A four-state model of the dipole moment μ_z of trans-urocanic acid, bounded by hand

trans-Urocanic acid, C₆H₆N₂O₂, has the SMILES OC(=O)/C=C/c1c[nH]cn1, whose order numbers its heavy atoms. It is held planar, with these (y, z) in Å: O1 (1.07, 3.80), C2 (0.01, 2.95), O3 (−1.14, 3.36), C4 (0.44, 1.55), C5 (−0.48, 0.56), C6 (−0.18, −0.85), C7 (−1.09, −1.90), N8 (−0.33, −3.04), C9 (0.99, −2.66), N10 (1.11, −1.36), H on O1 (0.69, 4.70). The other hydrogens lie on the outer bisectors, with C–H = 1.09 Å and N–H = 1.01 Å. Take the Coulomb Hamiltonian Ĥ of 10 of its 12 valence π electrons (62 electrons in all are frozen) in 8 orbitals: π₂² π₃² π₄² π₅² π₆² of Hartree–Fock (RHF) in 6-31G, and the lowest 3 of the 4 virtual π combinations closest to the STO-3G space. A is the dipole moment μ_z, Σqz over all charges q, about the centre of nuclear charge (in D).

Keep only the RHF determinant Φ and the normalized parts π₆² → π₇² of ĤΦ, π₆ → π₇ of AΦ and π₅² → π₈² of ĤΦ. In that order, rounding defines a finite model. With rows separated by semicolons, the energy above Φ's, in 0.01 Eh, is
H = [0, 5, 0, 6; 5, 59, −3, 0; 0, −3, 30, 0; 6, 0, 0, 86],
and A = −5.93 + 0.1B, with
B = [0, 0, 68, 0; 0, −137, 68, 0; 68, 68, −69, 0; 0, 0, 0, 96].
Enclose ⟨B⟩ in the lowest eigenvector ψ of H, whose eigenvalue is E₀. Bounds are rounded outwards.

The bounds on s² and 2sΔ, and the second proof's energy U, are rounded up before they are used. Widths and the percentage come from the printed numbers.

Without its first row and column, H has Gershgorin discs that start at 59 − 3 = 56, 30 − 3 = 27 and 86. By interlacing, its second eigenvalue is at least β = 27. The discs of B give −205 ≤ B ≤ 96. A trial vector with mean energy U and variance σ² is within an angle of ψ whose sine s obeys s² ≤ σ²/(σ² + (β − U)²). If B has mean b and variance Δ² in it, splitting ψ along and across it gives b − 2sΔ − s²(b + 205) ≤ ⟨B⟩ ≤ b + 2sΔ + s²(96 − b).

Φ itself has U = b = 0, σ² = 5² + 6² = 61 and Δ² = 68² = 4624. So s² ≤ 61/(61 + 27²) ≈ 0.0773, 2sΔ ≤ 37.9, and ⟨B⟩ lies in [−54, 46].

First-order perturbation theory gives (1, −5/59, 0/30, −6/86), and 20 times that rounds to v = (20, −2, 0, −1). Then v·v = 405, Hv = (−16, −18, 6, 34) and Bv = (0, 274, 1224, −96), so U = −318/405 ≈ −0.78519, σ² = 1772/405 − U² ≈ 3.7588, b = −452/405 ≈ −1.116 and Δ² = 1582468/405 − b² ≈ 3906. So s² ≤ 3.7588/(3.7588 + 27.785²) ≈ 0.00485, 2sΔ ≤ 8.71, and ⟨B⟩ lies in [−11, 9].

Correcting each entry but the first by its residual over H_ii − U gives (20, −2 + 19.6/59.8, −6/30.8, −1 − 33.2/86.8), and 5 times that rounds to v = (100, −8, −1, −7). Then v·v = 10114, Hv = (−82, 31, −6, −2) and Bv = (−68, 1028, 6325, −672), so U = −8428/10114 ≈ −0.8333004, σ² = 7725/10114 − U² ≈ 0.069403, b = −16645/10114 ≈ −1.646 and Δ² = 41518617/10114 − b² ≈ 4102. So s² ≤ 0.069403/(0.069403 + 27.833²) ≈ 8.96×10⁻⁵, 2sΔ ≤ 1.22, and ⟨B⟩ lies in [−2.9, −0.4].

A second proof needs no gap. If H + λB − L is positive, its mean in ψ gives λ⟨B⟩ ≥ L − E₀ ≥ L − U, with U = −0.8333 from the last v. Each L is just under the lowest eigenvalue of H + λB, found numerically, at the best of 12 round λ of each sign. For λ = 0.002 and L = −0.8381 that matrix is [0.8381, 5, 0.136, 6; 5, 59.5641, −2.864, 0; 0.136, −2.864, 30.7001, 0; 6, 0, 0, 87.0301]. Eliminating from the last row up, exactly but shown rounded, leaves [0.42445, 5, 0.136; 5, 59.5641, −2.864; 0.136, −2.864, 30.7001], then [0.42385, 5.01269; 5.01269, 59.29692], and finally 0.42385 − 5.01269²/59.29692 ≈ 0.0001. All pivots are positive, so ⟨B⟩ ≥ (−0.8381 + 0.8333)/0.002 = −2.4.

For λ = −0.002 and L = −0.832 that matrix is [0.832, 5, −0.136, 6; 5, 60.106, −3.136, 0; −0.136, −3.136, 30.97, 0; 6, 0, 0, 86.64]. Eliminating from the last row up, exactly but shown rounded, leaves [0.41649, 5, −0.136; 5, 60.106, −3.136; −0.136, −3.136, 30.97], then [0.41589, 4.98623; 4.98623, 59.78845], and finally 0.41589 − 4.98623²/59.78845 ≈ 5×10⁻⁵. All pivots are positive, so ⟨B⟩ ≤ (−0.832 + 0.8333)/(−0.002) = −0.65.

The second proof's interval is 1.4 times narrower than the first proof's best. Together they put ⟨B⟩ in [−2.4, −0.65], and this model's ⟨A⟩ in [−6.17, −5.995] D. Diagonalization (uncertified) gives E₀ = −0.8344, a second eigenvalue of 29.7 against β = 27, and ⟨B⟩ = −1.512, of whose size the width is 116%. With all ¹A′ states of these orbitals, ⟨A⟩ would be −5.27; the bounds cover neither the truncation nor the rounding.